Sturmian bounds for Be₂H₅¹²⁺ as a piece of the face-centred cubic lattice

Nuclei 1–7, of charges 4, 1, 4, 1, 1, 1, 1, are fixed at (0,0,0), (0,1,1), (0,2,0), (1,0,1), (1,1,2), (1,2,1) and (2,1,1), in units of 0.8/√2. An electron in ℝ³, at distances r₁, …, r₇ from them, has H = −½Δ − 4/r₁ − 1/r₂ − 4/r₃ − 1/r₄ − 1/r₅ − 1/r₆ − 1/r₇ in atomic units. We enclose its ground energy E.

Bounds are rounded outwards (lower ones down, upper ones up), and the ratios Mv/v up for E's lower bound and down for its upper one. Gaps and percentages of −E come from the printed bounds.

The point group Cs makes the sites within {1,3} and {4,6} equivalent. The table gives the distances Rᵢⱼ, the potential of the other charges Zⱼ, and ⟨H⟩ (rounded up) in each nucleus's own 1s orbital. Distances, overlaps and matrices are shown rounded, but used unrounded.
site | to 1 | to 2 | to 3 | to 4 | to 5 | to 6 | to 7 | Σ Zⱼ/Rᵢⱼ | 1s energy
1 | 0 | 0.8 | 1.13 | 0.8 | 1.39 | 1.39 | 1.39 | 8.20 | −16.1
2 | 0.8 | 0 | 0.8 | 0.8 | 0.8 | 0.8 | 1.13 | 14.6 | −9.94
4 | 0.8 | 0.8 | 1.39 | 0 | 0.8 | 1.13 | 0.8 | 12.5 | −9.21
5 | 1.39 | 0.8 | 1.39 | 0.8 | 0 | 0.8 | 0.8 | 10.8 | −8.59
7 | 1.39 | 1.13 | 1.39 | 0.8 | 0.8 | 0.8 | 0 | 10.4 | −8.48
Site 1 gives E ≤ −16.1, and merging all 13 units of charge gives E ≥ −84.5.

In the inner product of −½Δ + k²/2, k/rᵢ = Σₙ Pᵢₙ/n, where Pᵢₙ projects on the n² Sturmians of shell n about site i (hydrogen orbitals, all with exponent k). So H ≥ −k²/2 exactly when K = Σ ZᵢPᵢₙ/n is at most k (Birman–Schwinger). Past shell N, replacing 1/n by 1/(N+1) raises K and gives a lower bound on E, while replacing it by 0 gives an upper bound. As Σₙ Pᵢₙ = 1, either leaves a finite matrix.

For N = 1, K ≤ 6.5 + ½Σ ZᵢPᵢ₁, and that sum's nonzero eigenvalues are those of Mᵢⱼ = S(Rᵢⱼ)Zⱼ, with the overlap S(R) = (1+kR)e^(−kR). For a positive v, the top one lies between the least and greatest (Mv)ᵢ/vᵢ (Collatz–Wielandt). At k = 8.6, S(0.8) = 0.0081, S(1.13) = 0.00064 and the rest are under 0.0005. With v = 1 the greatest ratio is 4.020. So K ≤ 6.5 + 4.020/2 ≤ 8.6, and E ≥ −36.98.
For the upper bound, K ≥ Σ ZᵢPᵢ₁. At k = 4.2, S(0.8) = 0.151, S(1.13) = 0.050 and S(1.39) = 0.020. Here are M, with its columns summed over equivalent sites, and a v:
M | 1,3 | 2 | 4,6 | 5 | 7 | v | Mv/v
1 | 4.199 | 0.151 | 0.172 | 0.020 | 0.020 | 3 | 4.249
2 | 1.212 | 1 | 0.303 | 0.151 | 0.050 | 1 | 4.634
4 | 0.687 | 0.151 | 1.050 | 0.151 | 0.151 | 0 | –
5 | 0.162 | 0.151 | 0.303 | 1 | 0.151 | 0 | –
7 | 0.162 | 0.050 | 0.303 | 0.151 | 1 | 0 | –
So K reaches 4.249 ≥ 4.2, and E ≤ −8.82.

More shells, with k tuned, give these bounds in interval arithmetic. Only functions invariant under Cs are needed, as the ground state is positive.
N | functions | tail 13/(N+1) | lower | upper | gap/(−E) | time
1 | 5 | 13/2 | −36.2 | −9.1 | 160% | 40 ms
2 | 22 | 13/3 | −24.7 | −11.1 | 80% | 30 ms
3 | 58 | 13/4 | −20.2 | −13.8 | 38% | 40 ms
4 | 120 | 13/5 | −18.4 | −15.5 | 17% | 60 ms
6 | 350 | 13/7 | −17.48 | −16.57 | 5.4% | 0.2 s
8 | 768 | 13/9 | −17.26 | −16.83 | 2.5% | 0.8 s
11 | 1870 | 13/12 | −17.16 | −16.97 | 1.1% | 7.9 s
From N = 6 to 11 the gap falls like N^−2.6. The upper bound passes site 1's −16.1 by N = 6. An uncertified Ritz calculation in 373 Gaussians gives −17.08.

A cut only misprices the weight beyond it. Here, uncertified, are the N = 11 trial state's weights ⟨Pᵢₙ⟩ in percent, the Gaussians' ⟨1/rᵢ⟩ = −∂E/∂Zᵢ, and the same derivative of the N = 2 lower bound.
site | n=1 | 2 | 3 | 4 | 5 | 6 | 7 | n>7 | ⟨1/rᵢ⟩ | at N=2
1 | 37.9 | 14.9 | 12.7 | 13.8 | 9.3 | 3.5 | 2.3 | 5.6 | 2.28 | 4.60
2 | 8.3 | 26.4 | 32.2 | 15.8 | 6.9 | 3.3 | 1.7 | 5.4 | 1.52 | 2.33
4 | 1.9 | 10.8 | 25.8 | 24.7 | 11.8 | 8.5 | 4.6 | 11.9 | 1.08 | 2.31
5 | 0.3 | 2.2 | 10.0 | 23.4 | 27.0 | 13.2 | 5.1 | 18.8 | 0.807 | 2.30
7 | 0.2 | 1.8 | 8.9 | 22.9 | 28.4 | 14.0 | 5.0 | 18.8 | 0.793 | 2.30
So ⟨−½Δ⟩ ≈ −17.08 + 8×2.28 + 1.52 + 2×1.08 + 0.807 + 0.793 ≈ 6.4. Cutting only some sites from 8 shells to 2 drops the lower bound from −17.26 to −19.66 for {1,3} (14% of −E), −18.18 for {4,6} (5.4%), −17.88 for {7} (3.7%), −17.87 for {5} (3.6%) and −17.51 for {2} (1.5%).